A particle in a polyomino of 17 squares

· A B C ·
D E F G ·
H I J K L
M N O P Q

A to Q are unit squares. Bound the lowest eigenvalue λ of the continuum −∇² in the lettered region, with ψ = 0 on its walls. Then bound the probabilities of some well-occupied squares.

Bounds, including those on probabilities, are rounded outwards (lower ones down, upper ones up). Gaps and the probabilities' ranges come from the printed bounds.

Enlarging the region lowers λ, so the enclosing 5×4 box gives λ ≥ π²(1/25 + 1/16) ≥ 1.011. Rounding it into a disc of the same area 17 also lowers it (Faber–Krahn), so λ ≥ 2.4048²π/17 ≥ 1.068. Along a wall-to-wall chord of length ℓ, the kinetic energy is at least π²/ℓ² per unit probability. Summed over the axis-parallel chords through a point, 1/ℓ² is 1/25 + 1/16 = 41/400 in I, J, K, N, O and P; 1/16 + 1/16 = 1/8 in E, F and G; 1/25 + 1/9 = 34/225 in H and M; 1/16 + 1/9 = 25/144 in A, B, C and D; 1/25 + 1/4 = 29/100 in L and Q. So λ ≥ 41π²/400 ≥ 1.011.

The inscribed 3×4 rectangle ABCEFGIJKNOP gives λ ≤ 25π²/144 ≤ 1.714. A better trial state mixes the normalized ground states of three rectangles, each extended by zero: u₁ on ABCEFGIJKNOP (3×4, level 1.714), u₂ on DEFGHIJKMNOP (4×3, level 1.714) and u₃ on HIJKLMNOPQ (5×2, level 2.863). Where they overlap, (∫uᵢuⱼ, ∫∇uᵢ·∇uⱼ) is (0.794, 0.980) for u₁u₂; (0.543, 0.550) for u₁u₃; (0.753, 1.13) for u₂u₃. These are rounded to the safe side, and ψ = 10u₁ + 9u₂ + 2u₃ has ∫ψ² ≥ 376.748 and ∫|∇ψ|² ≤ 560.766, so λ ≤ 1.489.

Hersch's method gives each shared edge its own number p, and adds p∫ψ² over that edge to the energy on one side and −p∫ψ² on the other, which changes nothing in total. Each square then separates into intervals with these Robin coefficients at their ends (∞ at walls), and λ is at least the lowest square's level. The table gives each interval's two coefficients and its ground state, with rounded constants and coordinates measured within the square, and adds up the exact levels, each rounded down.

square | x ends: ground state | y ends: ground state | level ≥
A | (∞, −0.23): sin(1.41x) | (−1.23, ∞): sinh(0.850(1−y)) | 1.985 − 0.723 = 1.262
B | (0.23, 0.72): cos(0.914x − 0.25) | (−0.86, ∞): sin(0.639(1−y)) | 0.835 + 0.408 = 1.243
C | (−0.72, ∞): sin(0.891(1−x)) | (−0.84, ∞): sin(0.682(1−y)) | 0.794 + 0.464 = 1.258
D | (∞, −1.26): sinh(0.907x) | (−0.19, ∞): sin(1.44(1−y)) | −0.822 + 2.072 = 1.250
E | (1.26, −0.2): sin(0.769x + 0.55) | (−0.15, 1.23): sin(0.807(1−y) + 0.58) | 0.590 + 0.650 = 1.240
F | (0.2, 0.58): cos(0.839x − 0.23) | (−0.1, 0.86): cos(0.731y + 0.14) | 0.703 + 0.533 = 1.236
G | (−0.58, ∞): sin(1.08(1−x)) | (−0.4, 0.84): sin(0.301(1−y) + 0.34) | 1.159 + 0.090 = 1.249
H | (∞, −0.85): sin(0.661x) | (0.73, 0.19): cos(0.894y − 0.68) | 0.436 + 0.799 = 1.235
I | (0.85, −0.14): cos(0.689x − 0.89) | (0.74, 0.15): cos(0.873y − 0.70) | 0.474 + 0.762 = 1.236
J | (0.14, 0.46): cos(0.742x − 0.19) | (0.72, 0.1): cos(0.833y − 0.71) | 0.550 + 0.693 = 1.243
K | (−0.46, 1.67): sin(0.559(1−x) + 0.32) | (0.62, 0.4): cos(0.964y − 0.57) | 0.312 + 0.930 = 1.242
L | (−1.67, ∞): sinh(1.52(1−x)) | (0.6, ∞): sin(1.88(1−y)) | −2.300 + 3.533 = 1.233
M | (∞, −0.83): sin(0.702x) | (∞, −0.73): sin(0.876y) | 0.492 + 0.767 = 1.259
N | (0.83, −0.11): cos(0.710x − 0.86) | (∞, −0.74): sin(0.861y) | 0.503 + 0.740 = 1.243
O | (0.11, 0.37): cos(0.669x − 0.16) | (∞, −0.72): sin(0.891y) | 0.446 + 0.794 = 1.240
P | (−0.37, 0.95): sin(0.437(1−x) + 0.43) | (∞, −0.62): sin(1.03y) | 0.191 + 1.057 = 1.248
Q | (−0.95, ∞): sin(0.385(1−x)) | (∞, −0.6): sin(1.05y) | 0.148 + 1.108 = 1.256

Hence λ ≥ 1.233, set by L. Subdividing tightens this. Each row below uses the optimal p on its grid for the lower bound, and Rayleigh–Ritz with piecewise biquadratic functions for the upper one. Graded parts grow as 1:3:5:… from both ends.

parts per side | numbers p | functions | lower | upper | gap/upper | time
1 | 25 | 51 | 1.242 | 1.290 | 3.7% | 9 ms
2 equal | 118 | 237 | 1.260 | 1.285 | 1.9% | 30 ms
4 equal | 508 | 1017 | 1.271 | 1.283 | 0.94% | 60 ms
8 equal | 2104 | 4209 | 1.2768 | 1.2817 | 0.38% | 0.3 s
8 graded | 2104 | 4209 | 1.2786 | 1.2813 | 0.21% | 0.2 s
16 graded | 8560 | 17121 | 1.28047 | 1.28122 | 0.059% | 1.0 s

The certificate's 1.233 closes 77% of the gap between Faber–Krahn's 1.068 and the upper bound 1.28122.

Add a potential ±v where the ground state has probability P. As a trial state it gives λ(±v) ≤ λ ± vP, so with λ ≤ 1.28122, Hersch's lower bounds on λ(+v) and λ(−v) confine P.

place | v | λ(+v) ≥ | λ(−v) ≥ | proved range of P | best trial state
J | 0.2 | 1.31983 | 1.23837 | 19.3% to 21.5% | 20.4%
F | 0.2 | 1.31267 | 1.24534 | 15.7% to 18.0% | 16.8%
I | 0.2 | 1.31065 | 1.24730 | 14.7% to 17.0% | 15.8%
E | 0.2 | 1.30205 | 1.25652 | 10.4% to 12.4% | 11.4%